Bottom of the lowest band, from local energies, in a face-centred cubic lattice with space group Fd3̄m

A particle in the infinite continuum has H = −∇² + V, where

V = −4 C₁
C₁ = cos(3x + y + z) + cos(3x + y − z) + cos(3x − y + z) − cos(3x − y − z) + cyclic

Lengths are in units of a/2π and energies of (2πħ/a)²/2m, for a cube of side a. Reciprocal vectors G = (h, j, l) have integer entries that are all even or all odd, and |G|² = h² + j² + l². Bound the least energy E₀, which is measured from V's mean. “+ cyclic” adds the two images, under x → y → z → x, of all the terms before it in its sum.

Bounds are rounded outwards (lower ones down, upper ones up). Percentages come from the printed numbers.

Term by term V ≥ −(4×12) = −48, and subdividing the cell proves V ≥ v = −34. To improve on E₀ ≥ −34, write H = (∇ + ∇S)†·(∇ + ∇S) + ε, with S real and periodic. Here ε = V + ∇²S − |∇S|² is the local energy of exp(−S). The first term is nonnegative and annihilates exp(−S), so min ε ≤ E₀ ≤ max ε (Barta).

Build S from C₁. Each symmetrized wave C below has −∇²C = tC, so its coefficient in ∇Cᵢ·∇Cⱼ is that in CᵢCⱼ times (tᵢ + tⱼ − t)/2.

wave | t | size at most
C₁ | 11 | 12
C₂ = cos(2x + 2y) − cos(2x − 2y) + cyclic | 8 | 6
C₃ = cos 2x cos 2y cos 2z | 12 | 1
C₄ = cos 4x sin 2y sin 2z + cyclic | 24 | 3
C₅ = cos(4x + 4y) + cos(4x − 4y) + cyclic | 32 | 6
C₆ = sin 4x sin 4y cos 2z + cyclic | 36 | 3
C₇ = sin 6x sin 2y + sin 6x sin 2z + cyclic | 40 | 6
C₈ = cos 6x cos 2y cos 2z + cyclic | 44 | 3

C₁² = 6 − 3 C₂ + 12 C₃ − 8 C₄ + 2 C₅ − 4 C₆ − 2 C₇ + 2 C₈, so |∇C₁|² = 66 − 21 C₂ + 60 C₃ + 8 C₄ − 10 C₅ + 28 C₆ + 18 C₇ − 22 C₈

For S = s₁C₁, ε has mean −66 s₁², and its terms include C₁ times −4 − 11 s₁.

The coefficient −4/11 would make ∇²S cancel V. Tuned for a term-by-term estimate, S = −0.11 C₁ gives
ε = −0.7986 − 2.79 C₁ + 0.2541 C₂ − 0.726 C₃ − 0.0968 C₄ + 0.121 C₅ − 0.3388 C₆ − 0.2178 C₇ + 0.2662 C₈.
The waves add up to at most 39.87 in size, so E₀ ≥ −40.7, which is no better than v.

Tuned for the true minimum, S = −0.19 C₁ gives
ε = −2.3826 − 1.91 C₁ + 0.7581 C₂ − 2.166 C₃ − 0.2888 C₄ + 0.361 C₅ − 1.0108 C₆ − 0.6498 C₇ + 0.7942 C₈.
Subdivision proves −17.0 ≤ ε ≤ 17 everywhere.

Since min ε is concave in S, it can be maximized numerically, and then proved by subdivision. The listed waves join S in order of their terms' sizes in the last ε above. The shortfall is measured from the upper end of −12.622 ≤ E₀ ≤ −12.621, which Ritz's method and a Schur complement give in 811 fully symmetric functions (the ground state is positive, so it has that symmetry).

waves in S | rounded coefficient of C₁ | E₀ ≥ | relative shortfall | time
C₁ | −0.19 | −16.97 | 34% | 0.3 s
+ C₂, C₇ | −0.15 | −14.66 | 16% | 0.6 s
+ C₃, C₆, C₈ | −0.24 | −14.50 | 15% | 0.8 s
+ C₄, C₅ | −0.19 | −13.35 | 5.8% | 0.8 s

Add one wave to C₁ and optimize again, for six of the seven others. C₂ with a rounded coefficient of 0.18 gives E₀ ≥ −15.25 (removing 40% of the shortfall), C₃ with −0.38 gives −15.33 (38%), C₆ with −0.033 gives −15.33 (38%), C₇ with −0.018 gives −16.12 (20%) and C₈ with 0.042 gives −15.46 (35%). C₅ removes little or nothing.

Second-order perturbation theory gives −4²×6/11 ≈ −8.727, which is provably too high, by about 31% of |E₀|.